Sum-rule bounds on the Van Vleck susceptibility of nitryl fluoride

Nitryl fluoride, O₂NF, is planar (yz), with N–F in that order along the twofold axis z. It has N–O = 1.18 Å, N–F = 1.46 Å and ∠ONF = 112°. Ĥ is the Coulomb Hamiltonian of 10 electrons (22 more are frozen) in 10 orbitals: 4b₂² 2b₁² 8a₁² 5b₂² 1a₂² of Hartree–Fock (RHF) in aug-cc-pVDZ, and the 5 virtual combinations spanning their coupled response to a magnetic field along y. Its rounded integrals define a finite-basis problem, not the continuum one. Energies are in Eh, with totals counted from E(RHF) = −303.458 Eh. The Fock levels are 4b₂ −0.717 (84% on F), 2b₁ −0.689 (81% on F), 8a₁ −0.589 (67% on O), 5b₂ −0.572 (93% on O), 1a₂ −0.541 (100% on O), v₁ 0.147 (50% on O), v₂ 0.799, v₃ 0.918, v₄ 1.063 and v₅ 1.745. Percentages are uncertified weights of orbitals on sets of like atoms and, below, of vectors in excitations i → a of the RHF determinant (only the largest are listed).

ψ is the lowest of 4936 ¹A₁ states (in C₂v). An excited state n, at ω above it, has strength s = |⟨n|L_y|ψ⟩|², with the electrons' angular momentum taken about the centre of nuclear charge. Bound ξ_yy = ½Σs/ω in atomic units, from the sums m_k = Σsωᵏ, which are expectation values in ψ, and a sharp floor under ω. Bounds are rounded outwards. Widths are taken from the printed bounds; other table entries, intermediate steps and diagnostics use unrounded values.

L_y takes ψ into 4836 excited ¹B₁ states, as 36% 2b₁ → v₂, 29% 4b₂ → v₅ and 12% 8a₁ → v₁. The lowest (94% 8a₁ → v₁) has ω ≥ Δ = 0.358. Both ψ and Δ come from an untimed diagonalization, and are then verified. The sums are m₀ = 25.3798, m₁ = 34.3290, m₂ = 53.8359 and m₃ = 92.5518. Putting every ω at Δ gives Unsöld's ξ_yy ≤ ½m₀/Δ = 12.690/0.358 ≈ 35.5. The mean is a₁ = m₁/m₀ = 1.3526, so by convexity ξ_yy ≥ 12.690/1.3526 ≈ 9.38. With the variance b₁² = m₂/m₀ − a₁² ≈ 0.2916, the worst case is a 2×2 matrix with elements a₁, b₁ and a* that has one level at Δ. That needs a* = 0.358 + 0.2916/(1.3526 − 0.358) ≈ 0.6512, so ξ_yy ≤ 12.690/(1.3526 − 0.2916/0.6512) ≈ 14.03. From m₃ the true element is a₂ ≈ 1.313, and 12.690/(1.3526 − 0.2916/1.313) ≈ 11.2 is a lower bound again. In general the sums through m_2k fix k Lanczos steps, and ξ_yy = ½m₀/(a₁ − b₁²/(a₂ − b₂²/…)). As the derivatives of 1/ω alternate in sign, this is too low when cut off after a_k (Gauss), and too high when closed by the a* that puts a pole at Δ (Radau):
k | a_k | b_k | a* | ξ_yy ≥ | ≤ | width/middle
1 | 1.353 | 0.5400 | 0.6512 | 9.38 | 14.03 | 40%
2 | 1.313 | 0.6085 | 0.9174 | 11.2 | 12.3 | 9.4%
3 | 1.108 | 0.6083 | 2.303 | 12.03 | 12.25 | 1.8%
4 | 2.776 | 0.9357 | 2.210 | 12.200 | 12.237 | 0.30%
5 | 3.167 | 1.633 | 3.145 | 12.224 | 12.235 | 0.090%
6 | 3.687 | 1.095 | 2.572 | 12.2322 | 12.2340 | 0.015%

The 6 steps take 110 ms. At k = 2, Gauss puts the rounded strengths 12.23 at 0.793 and 13.15 at 1.873, and Radau 3.02 at 0.358, 14.36 at 1.171 and 8.00 at 2.054. The uncertified spectrum's main lines are 2.85 at 0.358 (94% 8a₁ → v₁), 7.98 at 1.066 (87% 2b₁ → v₂) and 5.38 at 2.052 (70% 4b₂ → v₅). Radau's pole at Δ gives 34% of its bound, and the real level 32% of ξ_yy. The upper side has 5.9% of the unrounded slack.

For comparison, coupled Hartree–Fock with all electrons and all of aug-cc-pVDZ gives ξ_yy = 17.7 (uncertified).